Boundary terms in a cluster bound for the Kondo lattice model on the ladder with decorated rungs at n = 4/9

Spin-½ electrons move on an infinite one-dimensional lattice with sites A, B and C in each cell. Each site i also has a localized spin ½, labelled i′. Each cell's bonds, with the far end's cell offset in brackets, are of two types:
  α (legs): A–A(1), C–C(1), with t = 1
  β (rungs): A–B, B–C, with t = 0.5
Coordination numbers are 3 for A and C, and 2 for B.

  H = −Σ_bonds t T_ij + Σ_sites J_K S_i·S_i′,

with T_ij = Σ_σ (c†_iσ c_jσ + h.c.), n_i = n_i↑ + n_i↓ and S_i the spin at i. Here J_K = 4. There are n = 4/9 electrons per site, or 4/3 per cell, and e is the ground-state energy per site.

Take the cluster A0 A1 B1 A2, with sites numbered 1 to 4 in that order. Sites are named by position, so B1 is site B of cell 1. Which equalities between the means of equivalent operators raise its lower bound on e most, once the weights of H's own terms are optimized?

Bounds are rounded outwards (lower ones down, upper ones up). Gaps and percentages come from the printed numbers.

Averaging a ground state over the lattice's symmetries keeps its energy and gives equivalent terms equal means. The equivalent sites are A ~ C. So if a cluster operator h has the same total coefficient, for each type of term, as one cell of H − μ Σ n_i, then 3e − (4/3)μ = ⟨h⟩, which is at least the lowest level λ of h over all sectors of particle number and Sᶻ. Each bound has its own best μ, and a cluster's means refer to a mixture of the lowest states of h with the right density. The cluster has the bonds α 12 24, β 23. Equal weights give
  h = −(T_12 + T_23 + T_24) + (8/3)(S_1·S_1′ + S_2·S_2′ + S_4·S_4′) + 4 S_3·S_3′ − μ[(2/3)(n_1 + n_2 + n_4) + n_3],
and e ≥ −1.7836 at μ ≈ −3.17. The largest sector has 346 states. Some of the means that should agree are (uncertified)
  S_1·S_1′ −0.437, S_2·S_2′ −0.317;
  n_1 0.607, n_2 0.545.
The optimized weights, at μ = −3.05, round to
  h = −2(T_12 + T_24)/2 − T_23 + 3.76(S_1·S_1′ + S_4·S_4′)/2 + 4.24 S_2·S_2′ + 4 S_3·S_3′ + 2.88(n_1 + n_4)/2 + 3.22 n_2 + 3.05 n_3.
With 0, 1, 2, … electrons the lowest levels are about 0.00, −1.232, −1.233, −1.233, −0.54, 2.31, 5.30, 11.14, 18.30. The proved minimum gives e ≥ [−1.2331 − 3.05 × 4/3]/3 ≥ −1.7666. A separate certificate, not shown, has less rounded coefficients, and its own minimum over all particle numbers gives −1.7663.

Upper bounds come from trial states. Uncorrelated sites, filled at random so as to minimize just the on-site terms, have energy −4/3. A Fermi sea among frozen local spins (hardly any net spin) gives e ≤ −1.0008. Matrix-product states of bond dimension 16, 40 and 100 give e ≤ −1.6524, −1.6822 and −1.6923, the last with Sᶻ = 5/6 per cell. A gap is the distance from a lower bound to −1.6923, relative to the energy −4/3 + 1.6923 ≈ 0.3590 gained over the uncorrelated sites.

If operators F and G are equivalent in the lattice, a multiple of F − G may be added to h, and the best one forces ⟨F⟩ = ⟨G⟩. Below, operators are averaged over the permutations generated by (1 4). We write d_i = n_i↑ n_i↓, X_ij = Σ_σ (c†_iσ c_jσ + h.c.) n_i,−σ and S_ij = ½ c†_i σ c_j + h.c. (σ being the Pauli matrices). For the five types of operator whose means disagree most, among simple ones on up to three orbitals, imposing just the most violated relation gives
  S_1′·S_12 − S_2′·S_12, with mean 0.087: e ≥ −1.7441;
  X_12 − X_21, with mean 0.023: e ≥ −1.7639;
  S_1′·S_2 − S_1·S_2′, with mean 0.022: e ≥ −1.7636;
  n_1 S_2·S_2′ − n_2 S_1·S_1′, with mean 0.010: e ≥ −1.7566;
  d_2 S_1′·S_2′ − d_1 S_1′·S_2′, with mean 0.005: e ≥ −1.7605.
Each step below makes such trials and keeps the best, reoptimizing all coefficients. An arrow is a translation, and ~ another symmetry.
step | F | G | their sites | ⟨F⟩, ⟨G⟩ before | both after | lower bound | its rise as a share of the starting gap
1 | S_1′·S_12 | S_2′·S_12 | A0 A1 ~ A1 A0 | −0.212, −0.299 | −0.240 | −1.7441 | 30%
2 | n_2 S_1′·S_2′ | n_1 S_1′·S_2′ | A1 A0 ~ A0 A1 | 0.035, 0.026 | 0.036 | −1.7437 | 0.5%
3 | X_21 | X_12 | A1 A0 ~ A0 A1 | 0.043, 0.037 | 0.042 | −1.7435 | 0.3%

Optimizing the weights of H's terms imposes 2 relations and gives −1.7663. Whole families (on any orbitals, primed or not) add to that:
family | more relations | lower bound | share of that gap closed
+ S_k·S_ij | 1 | −1.7441 | 30%
+ n_k S_i·S_j | 3 | −1.7565 | 13%
+ d_k S_i·S_j | 3 | −1.7592 | 10%
+ S_i·S_j | 1 | −1.7636 | 3.6%
+ X_ij | 1 | −1.7639 | 3.2%
+ d_i | 1 | −1.7662 | 0.1%
+ the families on up to two orbitals together | 4 | −1.7530 | 18%
+ the families on up to three orbitals together | 11 | −1.7430 | 31%
The single families' largest mismatches at the optimized weights are S_1′·S_12 −0.212 against S_2′·S_12 −0.299; n_1 S_2·S_2′ −0.143 against n_2 S_1·S_1′ −0.153; d_2 S_1′·S_2′ 0.00001 against d_1 S_1′·S_2′ −0.005; S_1′·S_2 −0.039 against S_1·S_2′ −0.061; X_12 0.057 against X_21 0.034; d_1 0.007 against d_2 0.005.
The family n_i d_j, with one relation, gains next to nothing alone and has no row. The last row took 0.4 s from a warm start, and the three chosen relations reach 98% of its gain over their starting point.

The gap 0.0507 of the best bound splits among the terms of H by the difference of their uncertified means:
term | coefficient per site | mean in the bound | in the best trial state | part of the gap
S_i·S_i′ on A and C | 8/3 | −0.3643 | −0.3497 | 0.039
S_i·S_i′ on B | 4/3 | −0.1910 | −0.2460 | −0.073
T_ij on α bonds | −2/3 | 0.5443 | 0.4785 | 0.044
T_ij on β bonds | −1/3 | 0.4622 | 0.3382 | 0.041

Result: −1.7430 ≤ e ≤ −1.6923, a gap of 14%. The lower bound comes from adding the families on up to three orbitals together, by a separate certificate that is not shown.